Electrons at fillings 1/6, 2/7 and 4/9 of graphene's N = 1 Landau level, with Yukawa repulsion

Spin-polarized electrons on the infinite plane are confined to graphene's N = 1 Landau level, with ν particles per flux quantum. Lengths are in magnetic lengths ℓ, and energies in e²/ℓ. The pair potential is v(r) = exp(−0.3r)/r, with transform v̂(k) = 2π/√(k² + 0.09). The level's form factor is F = 1 − (1/4)x, with x = k². We bound ε, the least interaction energy per particle less the uniform mean field, in this projected model.

Bounds are rounded outwards: lower ones and their terms down, and upper ones (the trial states' energies) up. Gaps and percentages come from the printed numbers.

The guiding centres Rⱼ have a structure factor s = ⟨|Σⱼ exp(ik·Rⱼ)|²⟩/N ≥ 0, averaged over angles and without the mean density's peak. Write x = k² and [f] = ∫s f exp(−x/2) dx. A particle has on average aₘ = 2ν − 2(−1)ᵐ + [Lₘ] ≥ 0 partners of relative angular momentum m, with Laguerre's Lₘ(x). The statistics make aₘ = 0 for even m. With U = (1 − (1/4)x)² v̂/(4π), ε = ε₀ + [U]/2, where ε₀ = −½∫U exp(−x/2) dx = −0.31383, rounded down. Since s ≥ 0, any W ≤ U has [W] ≤ [U]. A certificate is a W whose moment the constraints bound from below. Interval arithmetic proves each inequality for all x > 0.

Those are the pair constraints. For three-fermion operators O, ⟨O†O + OO†⟩ ≥ 0 gives matrix conditions on the same unknowns. T2 is for a pair with odd m and a hole with angular momentum j about it, up to some m + j. Its diagonal is aₘ/4 + [ψ] ≥ 1, where ψ = 2(i!/(i + l)!) xˡ Lᵢ⁽ˡ⁾(x)² exp(−x/2), i = min(m, j) and l = |m − j|. T1 is for three particles, up to some total angular momentum, and starts with 3a₁ + a₃ ≥ 16 − 16/(3ν).

ν = 1/6.
W = 0.286L₀ + 0.138L₁ + 0.06L₂ + 0.015L₃ = 0.499 − 0.303x + 0.105x²/2 − 0.015x³/6 ≤ U

x | 0.5 | 1 | 1.6 | 4 | 7.4 | 10 | 15
U | 0.4984 | 0.2694 | 0.1385 | 0 | 0.1320 | 0.3542 | 0.9734
W | 0.3603 | 0.2460 | 0.1384 | −0.0330 | 0.1186 | 0.2190 | −0.6710

So [W] = 0.386 − 0.998ν + 0.138a₁ + 0.015a₃, and ε ≥ −0.31383 + 0.10983 = −0.20400.

ν = 2/7.
W = 0.2648L₀ + 0.1204L₁ + 0.0552L₂ + 0.013L₃ + 0.0029L₄ + 0.0004L₅ = 0.4567 − 0.2834x + 0.1156x²/2 − 0.0286x³/6 + 0.0049x⁴/24 − 0.0004x⁵/120 ≤ U

x | 0.5 | 1 | 2.2 | 4 | 7.8 | 10 | 15 | 20.1
U | 0.4984 | 0.2694 | 0.0669 | 0 | 0.1606 | 0.3542 | 0.9734 | 1.803
W | 0.3289 | 0.2265 | 0.0668 | −0.0083 | 0.1602 | 0.3444 | 0.9279 | 1.793

So [W] = 0.3782 − 0.9134ν + 0.1204a₁ + 0.013a₃ + 0.0004a₅, and ε ≥ −0.31383 + 0.05861 = −0.25522.

ν = 4/9.
W = 0.2182L₀ + 0.0944L₁ + 0.0421L₂ + 0.0092L₃ = 0.3639 − 0.2062x + 0.0697x²/2 − 0.0092x³/6 ≤ U

x | 0.5 | 1 | 2 | 3 | 4 | 6 | 10 | 15
U | 0.4984 | 0.2694 | 0.0865 | 0.0178 | 0 | 0.0507 | 0.3542 | 0.9734
W | 0.2693 | 0.1910 | 0.0786 | 0.0176 | −0.0014 | 0.0501 | 0.2536 | −0.0629

So [W] ≥ 0.02673 + 0.0668a₁ + 0.0092(3a₁ + a₃ − 4), and ε ≥ −0.31383 + 0.01336 = −0.30047.

Upper bounds come from Hartree–Fock states. Uniform occupation gives νε₀, and each density wave adds its direct energy less its exchange. Laughlin's 1/p state has aₘ = 0 for m < p, so its energy is at most the largest that the constraints then allow. Each crystal starts as named and is iterated towards self-consistency, which changes its pattern where marked.

State | ν = 1/6 | ν = 2/7 | ν = 4/9
uniform occupation | −0.0523 | −0.0896 | −0.1394
stripes | −0.1474 (period 5.1) | −0.1957 (period 4.4) | −0.2328 (period 4)
triangular Wigner crystal | −0.1775 | −0.2253 | −0.2464
triangular crystal of 2-particle bubbles | −0.1651 (relaxed to a honeycomb) | −0.1669 | −0.2291
Laughlin fluid | −0.0658 (1/5 with quasiholes) | −0.0954 (1/3 with quasiholes) | –
triangular crystal of 3-particle bubbles | – | −0.1098 | −0.2036
domains of Laughlin's 1/3 and 2/3 | – | – | −0.1169

Optimized lower bounds follow, first from the pair constraints up to a given m, and last with one group of them left out.

Constraints | ν = 1/6 | ν = 2/7 | ν = 4/9 | Time
s ≥ 0 alone | −0.3139 | −0.3139 | −0.3139 | –
m ≤ 1 | −0.2716 | −0.2950 | −0.3124 | 0.03 s
m ≤ 3 | −0.2025 | −0.2566 | −0.3065 | 0.04 s
m ≤ 5 | −0.1904 | −0.2552 | −0.3029 | 0.05 s
m ≤ 7 | −0.1872 | −0.2546 | −0.3028 | 0.05 s
m ≤ 11 | −0.1867 | −0.2543 | −0.3022 | 0.06 s
m ≤ 15 | −0.1866 | −0.2541 | −0.3022 | 0.1 s
m ≤ 19 | −0.1865 | −0.2540 | −0.3022 | 0.1 s
pairs and T1 to 15 | −0.1865 | −0.2540 | −0.2950 | 0.2 s
pairs and T2 to 4 | −0.1865 | −0.2540 | −0.3015 | 0.1 s
pairs and T2 to 10 | −0.1864 | −0.2485 | −0.2829 | 0.3 s
pairs and T1 to 15 and T2 to 16 | −0.1862 | −0.2462 | −0.2815 | 1.4 s
m ≤ 19 without the statistics' zeros | −0.1866 | −0.2548 | −0.3044 | –
m ≤ 19 without aₘ ≥ 0 | −0.3065 | −0.3076 | −0.3090 | –

With gaps relative to the best trial state's gain over uniform occupation:
At ν = 1/6, −0.1862 ≤ ε ≤ −0.1775 (6.9%); T1 and T2 close 3.3% of the gap that pairs leave.
At ν = 2/7, −0.2462 ≤ ε ≤ −0.2253 (15%); T1 and T2 close 27% of the gap that pairs leave.
At ν = 4/9, −0.2815 ≤ ε ≤ −0.2464 (33%); T1 and T2 close 37% of the gap that pairs leave.

The first amplitudes at the relaxations' optima are uncertified, and 0 means under 0.0005.

m | 1 | 3 | 5 | 7
pseudopotential Vₘ | 0.287 | 0.116 | 0.0646 | 0.0425
ν = 1/6: aₘ with pair constraints | 0 | 0 | 0 | 0
with T1 and T2 | 0 | 0 | 0 | 0
in the best trial state | 0.002 | 0.05 | 0.29 | 0.81
ν = 2/7: aₘ with pair constraints | 0 | 0 | 2.73 | 3.58
with T1 and T2 | 0 | 0.54 | 2.55 | 1.19
in the best trial state | 0.13 | 0.90 | 1.81 | 1.74
ν = 4/9: aₘ with pair constraints | 0 | 3.39 | 3.17 | 0
with T1 and T2 | 0.35 | 3.06 | 1.92 | 1.01
in the best trial state | 0.83 | 2.31 | 2.05 | 1.29